Two proposed lower bounds for 10 electrons (7 up, 3 down) in a 3D trap

In the 3D continuum and in oscillator units, 10 electrons (7 up, 3 down) have H = Σ (pᵢ² + rᵢ²)/2 + Σ 3/(2rᵢⱼ), with 45 pairs. E is the lowest energy.
Test these claims.
(a) Add a neutralizing ball of radius 3.0. The field's energy is positive, so Σ 1/rᵢⱼ ≥ 0.9·10²/3.0 − Σ rᵢⱼ²/(2·3.0³), and E ≥ 3/2 + (49/2)·√(1 − 15/3.0³) + 135/3.0.
(b) Use 1/r ≥ 3/(2·3.0) − r²/(2·3.0³) and Σ rᵢⱼ² ≤ 10Σ rᵢ², then fill the softened oscillator: E ≥ 26·√(1 − 15/3.0³) + 101.25/3.0.

Final and intermediate bounds are rounded outwards (lower ones down, upper ones up), with their coefficients rounded in the safe direction. Gaps come from the printed bounds.

1. A determinant. Fill the unit oscillator's orbitals, labelled by Cartesian quanta: (0,0,0) (1,0,0) (0,1,0) (0,0,1) (1,1,0) (1,0,1) (0,1,1) for spin up; (0,0,0) (1,0,0) (0,1,0) for spin down. The pair distribution follows from the form factors ⟨a|e^(ik·r)|b⟩, quoted without e^(−x/2), where x = k²/2. Each mode contributes the Laguerre polynomial Lₙ(y) on the diagonal, and the squared modulus (m!/n!)y^(n−m)[Lₘ^(n−m)(y)]² between m < n quanta, with y half the square of that component of k.
Averaged over directions, the square of the diagonal form factors' sum is 100 − 220x/3 + 263x²/15 − 22x³/15 + x⁴/21.
Exchange removes the sum of all squared moduli, 7 + 2.2x² − 2x³/35 + x⁴/21 (spin up) and 3 + 8x²/15 (spin down).
Halving the rest, Σ⟨e^(ik·rᵢⱼ)⟩ = (45 − 110x/3 + 7.4x² − 74x³/105)e^(−x). By Fourier transformation, xʲe^(−x) adds to ⟨rˢ⟩ the Gaussian's value times (−s/2)(1 − s/2)…(j − 1 − s/2).
In Σ⟨1/rᵢⱼ⟩ the powers of x count as 1, 1/2, 3/4, 15/8 times √(2/π), which gives (45 − 55/3 + 5.55 − 37/28)·√(2/π) ≤ 24.651.
No particle can lose a quantum, so the centre of mass is in its ground state, and the relative motion has the oscillator energy 11 + 27/2 = 49/2, half of it kinetic.

2. The upper bound. Stretching only the relative coordinates by t gives ⟨H⟩ ≤ 3/2 + 49/(4t²) + 49t²/4 + 36.977/t. At t = 1.3, E ≤ 57.90.

3. A bound that holds. 1/r is convex in r², so 1/r ≥ 3/(2d) − r²/(2d³) for any d > 0, which leaves a solvable oscillator. The sum of rᵢⱼ² is the particle number times the sum of squared distances from the centre of mass, so only the relative modes soften, to a frequency Ω. Here Ω² = 1 − 15/d³ and the constant is 101.25/d. Filling shells, the relative modes give at least (49/2)Ω. At and near the optimized d:
d = 2.6: Ω = √(1 − 15/2.6³) ≥ 0.3828 and E ≥ 3/2 + (49/2)·0.3828 + 101.25/2.6 ≥ 49.82
d = 2.9: Ω = √(1 − 15/2.9³) ≥ 0.6204 and E ≥ 3/2 + (49/2)·0.6204 + 101.25/2.9 ≥ 51.61
d = 3.7: Ω = √(1 − 15/3.7³) ≥ 0.8389 and E ≥ 3/2 + (49/2)·0.8389 + 101.25/3.7 ≥ 49.41

4. The claims.
(a) comes to 62.83 (rounded down), and is false: the trial state lies at least 4.93 below it. The field's energy includes each electron's own, which has to be made finite by smearing and then subtracted. With balls, that takes off at least 0.9·10^(4/3)/3.0.
(b) comes to 51.08 (rounded down), and is sound. It softens the centre of mass too, which step 3 avoids.

Result: 51.61 ≤ E ≤ 57.90. Relative to the trial energy's rise above the free level, 57.90 − 26 = 31.9, the gaps are 19.7% (tangent) and 21.4% (claim (b)).